⁵⁶Ni in the f7/2–p3/2–f5/2–p1/2 shell model with a contact force, spin 0

⁵⁶Ni is modelled as eight protons outside an inert ⁴⁸Ca core, in the finite basis of the orbits 0f7/2, 1p3/2, 0f5/2 and 1p1/2 at ε = 0, 3.5, 4.7 and 6 MeV. They interact only through the contact force −C b³ δ(r₁ − r₂), for oscillator orbitals of length b, with C = 80 MeV. Bound E, the lowest of the 347 levels with spin I = 0.

Bounds are rounded outwards (lower ones down, upper ones up). Gaps come from the printed numbers, and each set of other percentages is rounded to sum to 100%, counting any unlisted rest.

Some diagonal elements of the interaction V, in MeV:
f7/2–f7/2, J = 0, 2, 4, 6: −3.89, −0.93, −0.45, −0.23
f7/2–p3/2, J = 2…5: −1.13, 0, −0.35, 0
f7/2–f5/2, J = 1…6: 0, −0.22, 0, −0.51, 0, −1.36
p3/2–p3/2, J = 0, 2: −2.88, −0.58
p3/2–f5/2, J = 1…4: 0, −0.19, 0, −0.63
f5/2–f5/2, J = 0, 2, 4: −2.92, −0.67, −0.28
Between J = 0 pairs in f7/2, p3/2, f5/2, p1/2, V ≈ [−3.89, −1.55, −3.37, −1.10; −1.55, −2.88, −1.34, −2.04; −3.37, −1.34, −2.92, −0.95; −1.10, −2.04, −0.95, −1.44].

Average over all determinants of (f7/2)⁸. Pair counts times means of the unrounded V are 28·(−0.556) for f7/2–f7/2. With Σε = 0, this centroid, taken without regard to spin, is −15.57.

H is the sum over 28 pairs of V + (ε₁ + ε₂)/7, whose lowest eigenvalues are at least −7.665 (J = 0), −2.597 (J = 2), −1.763 (J = 0) and −1.466 (J = 4). So E ≥ 28·(−7.665) ≥ −214.62. By Yang's bound one pair state holds at most 8·14/(2·20) = 14/5 pairs, so filling the multiplets gives E ≥ (14/5)·(−7.665) + 14·(−2.597) + (14/5)·(−1.763) + (42/5)·(−1.466) ≥ −75.08.

Minimizing ⟨H⟩ over two-body density matrices that obey necessary conditions gives a lower bound. Coupled to good angular momentum, the matrix has 94 entries, with ⟨I²⟩ = 0. D, Q and G require ⟨O†O⟩ ≥ 0 for O = aa, a†a† and a†a, and T1 and T2 require ⟨O†O + OO†⟩ ≥ 0 for a†a†a† and a†a†a, in blocks labelled by the rank of O. Where a row's optimum clearly violates a block not yet imposed, one is named.
conditions | blocks, largest size | E ≥ | gap | violated eigenvalue | time
D | 7, 8 | −132.53 | 2760% | G(1): −2.5 | 40 ms
DQ | 14, 8 | −132.53 | 2760% | G(1): −2.5 | 80 ms
DG | 15, 13 | −20.30 | 16% | T2(9/2): −0.041 | 0.2 s
DQG | 22, 13 | −20.30 | 16% | T2(9/2): −0.041 | 0.2 s
+T1 | 31, 28 | −20.28 | 15% | T2(9/2): −0.030 | 0.5 s
+T2 | 41, 89 | −19.77 | 2.7% | – | 6 s
From above, seniority 0 (20 states, 20 ms) gives −19.52 and diagonalization (12,022 states, 0.7 s) gives −19.66. So −19.77 ≤ E ≤ −19.66 MeV, with the lower bound from the +T2 row, whose own certificate isn't printed. Gaps to that upper bound are shares of 4.09 MeV, the trial state's gain below the centroid.

In the trial state, the DQG certificate's squares make up its gap of 0.64 MeV (D 52%, G 48%). Of its 8 G blocks, these matter most. Listed, from unrounded values, are the lowest eigenvalue at the DQ optimum, the MeV lost if the block is dropped, its squares' value in the trial state, and the main transitions in its leading square (where that is well determined).
block | eigenvalue | loss | value | transitions
(1) | −2.55 | 15 | 0.07 | –
(3) | −2.38 | 2.3 | 0.09 | 54% f7/2→f7/2, 23% p3/2→f7/2, 12% f5/2→f5/2
(5) | −1.38 | 0.29 | 0.06 | 61% f5/2→f7/2, 32% f7/2→f7/2
(2) | −2.46 | 0.21 | 0.07 | 31% f5/2→f7/2, 20% p3/2→f7/2, 10% p3/2→f5/2
(4) | −1.53 | 0.027 | 0.02 | 58% f5/2→f7/2, 14% p1/2→f7/2, 12% p3/2→f5/2

The orbits' occupations (uncertified), and the number of pairs in the fullest J = 0 state:
optimum | f7/2 | p3/2 | f5/2 | p1/2 | pairs
DQ | 2.99 | 1.59 | 2.58 | 0.85 | 17.12
DQG | 6.61 | 0.46 | 0.81 | 0.11 | 1.82
+T1 | 6.59 | 0.46 | 0.84 | 0.11 | 1.86
+T2 | 6.57 | 0.48 | 0.84 | 0.11 | 1.87
seniority 0 | 6.51 | 0.50 | 0.88 | 0.11 | 1.92
diagonalization | 6.60 | 0.47 | 0.83 | 0.10 | 1.85

The lowest level of each of these spins, with the same H, has these two lower bounds and upper bound:
I | DQG | +T2 | E ≤
0 | −20.30 | −19.77 | −19.66
2 | −20.02 | −19.34 | −13.56
4 | −19.24 | −18.13 | −13.06
6 | −17.90 | −16.14 | −12.91
8 | −15.88 | −13.27 | −7.37
10 | −13.13 | −9.46 | −6.94
Above the I = 0 level, I = 2 lies at 0.32 to 6.21, I = 4 lies at 1.53 to 6.71 and I = 6 lies at 3.52 to 6.86 MeV, and I = 8 and 10 lie above it too.